An interlayer exciton in a magnetic field

The carriers' planes are d = 0.5 apart, so v = 1/√(r² + 0.25). In excitonic units the relative motion in the continuum plane has H = −½∇² + V, with V = −v + 0.125r² for equal masses and zero pseudomomentum in a field B = 1. Enclose E, the lowest level with angular momentum m = 1.

Bounds are rounded outwards (lower ones down, upper ones up), and coefficients so as to lower each tangent and raise the parabola. Gaps and percentages come from the printed numbers.

On radial functions, with measure r dr, H = −½(d²/dr² + (1/r)d/dr) + 0.5/r² + V. Near 0, v ≈ 2 − 4r², and far out v ≈ 1/r − 0.125/r³. Since V ≥ −1/r, the Coulomb level with no nodes, n = 3/2, gives E ≥ −1²/(2·1.5²) = −2/9. V is convex in 1/r, so it lies above its tangent at r = 1.4, 0.658 − 1.522/r. Hence E ≥ 0.658 − 1.522²/(2·1.5²) ≥ 0.143. V is concave in r², so it lies below the parabola −0.824 + 0.2149r² that touches at r = 1.7. Its frequency is ω = √0.4298, so E ≤ −0.824 + 2ω ≤ 0.488.

The positive function ψ = r (r + 8.7)^(47.85) exp(−5.75r) has
  Hψ/ψ = V − 16.53125 + 0.375/r + 283.3875/(r + 8.7) − 1120.88625/(r + 8.7)².
Interval arithmetic shows that this exceeds 0.36 everywhere, so by Barta's theorem E does too.
Some values, each from the unrounded v:
r | r·v | V | tangent | parabola | Hψ/ψ
0.05 | 0.0995 | −1.99 | −29.8 | −0.823 | 6.73
0.2 | 0.371 | −1.85 | −6.95 | −0.815 | 1.18
0.4 | 0.625 | −1.54 | −3.15 | −0.790 | 0.470
0.8 | 0.848 | −0.980 | −1.24 | −0.686 | 0.368
1 | 0.894 | −0.769 | −0.864 | −0.609 | 0.377
2 | 0.970 | 0.0149 | −0.103 | 0.0356 | 0.366
4 | 0.992 | 1.75 | 0.278 | 2.61 | 0.679
8 | 0.998 | 7.88 | 0.468 | 12.9 | 4.34

Temple's E ≥ ⟨H⟩ − variance/(ρ − ⟨H⟩) needs a floor ρ under all but one level of m = 1. The tangent at r = 2, with n = 5/2, gives 1.471 − 2.914²/(2·2.5²) ≥ 0.791. Counting nodes in a staircase below V gives ρ = 1.46. The trial φ = r (1 + 1.6r)exp(−1.6r) has Hφ = r (5.12 − 2.048r)exp(−1.6r) + Vφ, so ⟨H⟩ ≈ 0.64000 − 0.66259 + 0.42725 = 0.40466, the first term being kinetic, with variance 0.0593. Subtracting 0.0593/1.06 gives E ≥ 0.348.

Lehmann's and Ritz's bounds from r (1 + αr)exp(−αr), with a geometric sequence of α chosen afresh in each row. The moments (uncertified) are Ritz's, and the variance is that of the mixture with the highest Temple bound. Gaps are relative to the last ⟨v⟩.
functions | first α | ratio | ⟨r⟩ | ⟨v⟩ | variance | lower | upper | gap/⟨v⟩ | seconds, given the α
1 | 1.6 | – | 1.69 | 0.663 | 0.059 | 0.348 | 0.405 | 0.086 | 0.006
2 | 2 | 1.2 | 1.62 | 0.668 | 0.020 | 0.370 | 0.386 | 0.024 | 0.007
3 | 1.4 | 1.2 | 1.64 | 0.662 | 0.0070 | 0.3772 | 0.3821 | 0.0074 | 0.008
5 | 1 | 1.3 | 1.63 | 0.662 | 0.0034 | 0.3794 | 0.3809 | 0.0023 | 0.01
8 | 2 | 1.2 | 1.63 | 0.662 | 1.0e-4 | 0.380463 | 0.380508 | 6.8e-5 | 0.02
12 | 1 | 1.2 | 1.63 | 0.662 | 3.1e-6 | 0.3805000 | 0.3805023 | 3.5e-6 | 0.02
17 | 0.6 | 1.2 | 1.63 | 0.662 | 9.7e-8 | 0.380501888 | 0.380501975 | 1.3e-7 | 0.1

So 0.380501888 ≤ E ≤ 0.380501975. Half of the variance comes from r < 2.7 with one function, and from r < 3.9 with 17. Relative to ⟨v⟩, the earlier lower bounds fall short of the best upper one by 91% (Coulomb), 36% (tangent) and 3.1% (Barta).

Some low levels:
m, level | tangent | parabola | lower | upper
0, 1 | −0.896 | −0.269 | −0.48163 | −0.48160
1, 1 | 0.143 | 0.488 | 0.38050 | 0.38051
0, 2 | 0.143 | 1.0873 | 0.87884 | 0.87887
2, 1 | 0.791 | 1.0873 | 1.02919 | 1.02921
1, 2 | 0.791 | 1.646 | 1.49324 | 1.49341
0, 3 | 0.791 | 2.185 | 1.98671 | 1.98758
So 2p lies at least 0.498 below 2s.